Weighted cluster bounds for the mass-imbalanced Hubbard model on a chain with triangles, four-rings and five sites per cell at n = 3/2

Spin-½ electrons move on an infinite one-dimensional lattice with sites A, B, C, D and E in each cell. Each cell's bonds, with the far end's cell offset in brackets, are of four types:
  α: A–B
  β: A–D, B–D, D–A(1), D–B(1)
  γ: A–E, B–C
  δ: C–E
Coordination numbers are 4 for A, B and D, and 2 for C and E.

  H = Σ_bonds [−t↑ T↑_ij − t↓ T↓_ij] + Σ_sites U d_i,

with T↑_ij = c†_i↑ c_j↑ + h.c., T↓_ij = c†_i↓ c_j↓ + h.c., n_i = n_i↑ + n_i↓ and d_i = n_i↑ n_i↓. Here t↑ = 1, t↓ = 0.6 and U = 4. There are n = 3/2 electrons per site, or 15/2 per cell, with any magnetization, and e is the ground-state energy per site. How well do clusters of 2 to 8 sites bound e from below?

Bounds are rounded outwards (lower ones down, upper ones up), and levels are rounded down unless marked “about”. Unless stated otherwise, gaps and percentages come from the printed numbers.

Single bonds. Sharing each site's terms equally among its bonds writes H − μ Σ n_i, with μ = 5, as a sum of two-site operators h.
  α, 1 per cell (1 = A, 2 = B): h = −T↑_12 − 0.6 T↓_12 + (d_1 + d_2) − 1.25(n_1 + n_2). With N = 0 to 4 electrons the lowest levels are 0, −2.25, −2 − 0.1√281 ≥ −3.6764, −3.75 and −3.
  β, 4 per cell (1 = A, 2 = D): the same h as α.
  γ, 2 per cell (1 = A, 2 = E): h = −T↑_12 − 0.6 T↓_12 + d_1 + 2 d_2 − 1.25 n_1 − 2.5 n_2. The levels are 0, −1.875 − 0.125√89 ≥ −3.0543, −4.8366, −4.125 − 0.125√65 ≥ −5.1328 and −4.5.
  δ, 1 per cell (1 = C, 2 = E): h = −T↑_12 − 0.6 T↓_12 + 2(d_1 + d_2) − 2.5(n_1 + n_2). The levels are 0, −3.5, −4 − 0.2√89 ≥ −5.8868, −6.5 and −6.
A cell has ⟨Σ n_i⟩ = 7.5, so e ≥ [−3.75 + 4 × (−3.75) + 2 × (−5.1328) − 6.5 + 5 × 7.5]/5 ≥ 0.3968.

Upper bounds come from trial states. Uncorrelated sites, filled at random so as to minimize just the on-site terms, have energy 2. A Hartree–Fock state in a doubled cell (local spins up to 0.29, a net spin of 0.16 per site, densities that differ by up to 0.26 on equivalent sites) gives e ≤ 1.2800. Matrix-product states of bond dimension 16, 40 and 100 give e ≤ 1.3072, 1.2987 and 1.2969. A gap is the distance from a lower bound to 1.2800, relative to the energy 2 − 1.2800 = 0.7200 gained over the uncorrelated sites.

Anderson's clusters. Averaging a ground state over the lattice's symmetries keeps its energy and gives equivalent terms equal means. The equivalent sites are A ~ B and C ~ E. So if a cluster operator h has the same total coefficient, for each type of term, as one cell of H − μ Σ n_i, then 5e − 7.5μ = ⟨h⟩, which is at least the lowest level λ of h over all sectors of particle number and Sᶻ. Each bound has its own best μ, and a cluster's means refer to a mixture of the lowest states of h with the right density. Several clusters (I, II, …) may share h, and then their λ add. In equal sharing, each of them counts once for every symmetric copy that it has per cell. The table gives the lower bound on e when each total is shared equally, and when the shares are optimized. Sites are named by position, so B1 is site B of cell 1.
row | sites | shape | bonds | largest sector | equal weights | optimized | gap | seconds
(a) | A0 B0 D0; A0 C0 E0 | triangle; path | 1α 2β; 1γ 1δ | 9 | 0.8684 | 0.9373 | 48% | 0.2
(b) | A0 B0 C0 E0; D0 A1 B1 D1 | 4-ring; two triangles | 1α 2γ 1δ; 1α 4β | 36 | 1.0225 | 1.1186 | 22% | 0.4
(c) | A0 B0 C0 E0; A0 C0 D0 E0 | 4-ring; path | 1α 2γ 1δ; 1β 1γ 1δ | 36 | 0.7124 | 0.7313 | 76% | 0.6
(d) | A0 B0 C0 D0 E0 | triangle, 4-ring | 1α 2β 2γ 1δ | 100 | 1.0601 | 1.0601 | 31% | 0.2
(e) | D0 A1 B1 C1 D1 E1 | two triangles, 4-ring | 1α 4β 2γ 1δ | 400 | 1.1652 | 1.1652 | 16% | 0.6
(f) | A0 B0 C0 D0 E0 A1 B1 | two triangles, 4-ring | 2α 4β 2γ 1δ | 1225 | 1.1144 | 1.1531 | 18% | 4
(g) | A0 D0 A1 B1 C1 D1 E1 | two triangles, 4-ring, one dangling site | 1α 5β 2γ 1δ | 1225 | 1.1395 | 1.1862 | 13% | 3
(h) | A0 B0 D0 A1 B1 C1 D1 E1 | three triangles, 4-ring | 2α 6β 2γ 1δ | 4900 | 1.1507 | 1.2060 | 10% | 13
With equal weights (c), (f), (g) and (h) each lose to some smaller cluster. Optimized, (g) with 7 sites beats every equal-weight row.

Number the sites as listed, from 1. Row (a) has bonds α 12, β 13 23 in I and γ 13, δ 23 in II. Its optimized weights, at μ = 4.86, round to
  h on I = −0.6 T↓_12 − 2.4(T↓_13 + T↓_23)/2 − T↑_12 − 4(T↑_13 + T↑_23)/2 − 1.11(d_1 + d_2)/2 + 4 d_3 − 0.89(n_1 + n_2)/2 − 4.86 n_3.
  h on II = −1.2 T↓_13 − 0.6 T↓_23 − 2 T↑_13 − T↑_23 + 9.11 d_1 + 3.31 d_2 + 4.69 d_3 − 8.83 n_1 − 3.38 n_2 − 6.34 n_3.
With 0, 1, 2, … electrons the lowest levels are about 0.00, −6.46, −9.98, −10.066, −10.065, −10.065, −8.61 on I; 0.00, −9.98, −16.61, −20.09, −21.694, −21.700, −19.99 on II. The proved minima give e ≥ [−10.0657 − 21.6997 + 4.86 × 7.5]/5 ≥ 0.9369. A separate certificate, not shown, has less rounded coefficients, and its own minima over all particle numbers give 0.9373.

Row (b) has bonds α 12, γ 14 23, δ 34 in I and α 23, β 12 13 24 34 in II. Its optimized weights, at μ = 4.48, round to
  h on I = 0.21 T↓_12 − 1.2(T↓_14 + T↓_23)/2 − 0.6 T↓_34 − 0.37 T↑_12 − 2(T↑_14 + T↑_23)/2 − T↑_34 + 2.63(d_1 + d_2)/2 + 8(d_3 + d_4)/2 − 2.83(n_1 + n_2)/2 − 8.96(n_3 + n_4)/2.
  h on II = −0.81 T↓_23 − 2.4(T↓_12 + T↓_13 + T↓_24 + T↓_34)/4 − 0.63 T↑_23 − 4(T↑_12 + T↑_13 + T↑_24 + T↑_34)/4 + 5.37(d_2 + d_3)/2 + 4(d_1 + d_4)/2 − 6.13(n_2 + n_3)/2 − 4.48(n_1 + n_4)/2.
The levels are about 0.00, −5.73, −9.95, −12.14, −13.87, −14.470, −14.498, −14.35, −12.95 on I; 0.00, −5.10, −9.06, −11.12, −12.70, −13.510, −13.512, −13.26, −11.85 on II. The proved minima give e ≥ [−14.4981 − 13.5118 + 4.48 × 7.5]/5 ≥ 1.1180. A separate certificate with less rounded coefficients gives 1.1186.

Row (g) has bonds α 34, β 12 23 24 36 46, γ 37 45, δ 57. In its certificate, at μ = 4.39, h is the sum over rows of the coefficient times the average of the operators.
operators | equal share | mean at equal shares (uncertified) | optimized coefficient, rounded
T↑_ij on β bonds, total −4:
  T↑_12 | 1/5 | 0.88 | −0.33
  T↑_23, T↑_24 | 2/5 | 0.31 | −2.09
  T↑_36, T↑_46 | 2/5 | 0.54 | −1.58
T↓_ij on β bonds, total −2.4:
  T↓_12 | 1/5 | 0.0003 | −0.13
  T↓_23, T↓_24 | 2/5 | 0.004 | −1.4
  T↓_36, T↓_46 | 2/5 | 0.01 | −0.87
d_i on A and B, total 8:
  d_1 | 1/3 | 0.56 | 0.17
  d_3, d_4 | 2/3 | 0.44 | 7.83
d_i on D, total 4:
  d_2 | 1/2 | 0.45 | 2.67
  d_6 | 1/2 | 0.35 | 1.33
n_i on A and B, total −8.78:
  n_1 | 1/3 | 1.56 | −0.2
  n_3, n_4 | 2/3 | 1.41 | −8.58
n_i on D, total −4.39:
  n_2 | 1/2 | 1.45 | −2.91
  n_6 | 1/2 | 1.35 | −1.48
The terms that leave no choice add −T↑_34 − 0.6 T↓_34 − 2(T↑_37 + T↑_45)/2 − 1.2(T↓_37 + T↓_45)/2 − T↑_57 − 0.6 T↓_57 + 8(d_5 + d_7)/2 − 8.78(n_5 + n_7)/2.
The levels are about 0.00, −6.80, −12.08, −16.51, −20.34, −22.91, −24.69, −25.97, −26.76, −26.973, −26.995, −26.992, −26.84, −25.52, −23.90. The proved minimum gives e ≥ [−26.9948 + 4.39 × 7.5]/5 ≥ 1.1860. A separate certificate with less rounded coefficients gives 1.1862. Equal weights let ⟨T↑_12⟩ exceed ⟨T↑_23⟩ by 0.57, and the optimum brings both to about 0.43.

Reweighting (g) gains 0.0467, or 33% of its gap at equal weights. By the unrounded bounds of separate runs, reweighting only T↑_ij gives 20% of that gain, only n_i gives 14%, only d_i gives 11% and only T↓_ij gives under 1%. Reweighting all but T↑_ij gives 34%, all but n_i gives 73%, all but d_i gives 77% and all but T↓_ij gives 66%.

The gap 0.0938 of (g) splits among the terms of H by the difference of their uncertified means:
term | coefficient per site | mean in the bound | in the best trial state | part of the gap
T↑_ij on α bonds | −0.2 | 0.132 | 0.313 | −0.036
T↓_ij on α bonds | −0.12 | −0.018 | 0.050 | −0.008
T↑_ij on β bonds | −0.8 | 0.429 | 0.422 | 0.006
T↓_ij on β bonds | −0.48 | 0.224 | 0.001 | 0.107
T↑_ij on γ bonds | −0.4 | 0.586 | 0.527 | 0.024
T↓_ij on γ bonds | −0.24 | 0.194 | 0.125 | 0.017
T↑_ij on δ bonds | −0.2 | 0.466 | 0.376 | 0.018
T↓_ij on δ bonds | −0.12 | 0.210 | 0.374 | −0.020
d_i on A and B | 1.6 | 0.469 | 0.476 | 0.011
d_i on C and E | 1.6 | 0.590 | 0.598 | 0.013
d_i on D | 0.8 | 0.458 | 0.411 | −0.038

Result: 1.2060 ≤ e ≤ 1.2800, a gap of 10%. The lower bound comes from row (h), by a separate certificate that is not shown.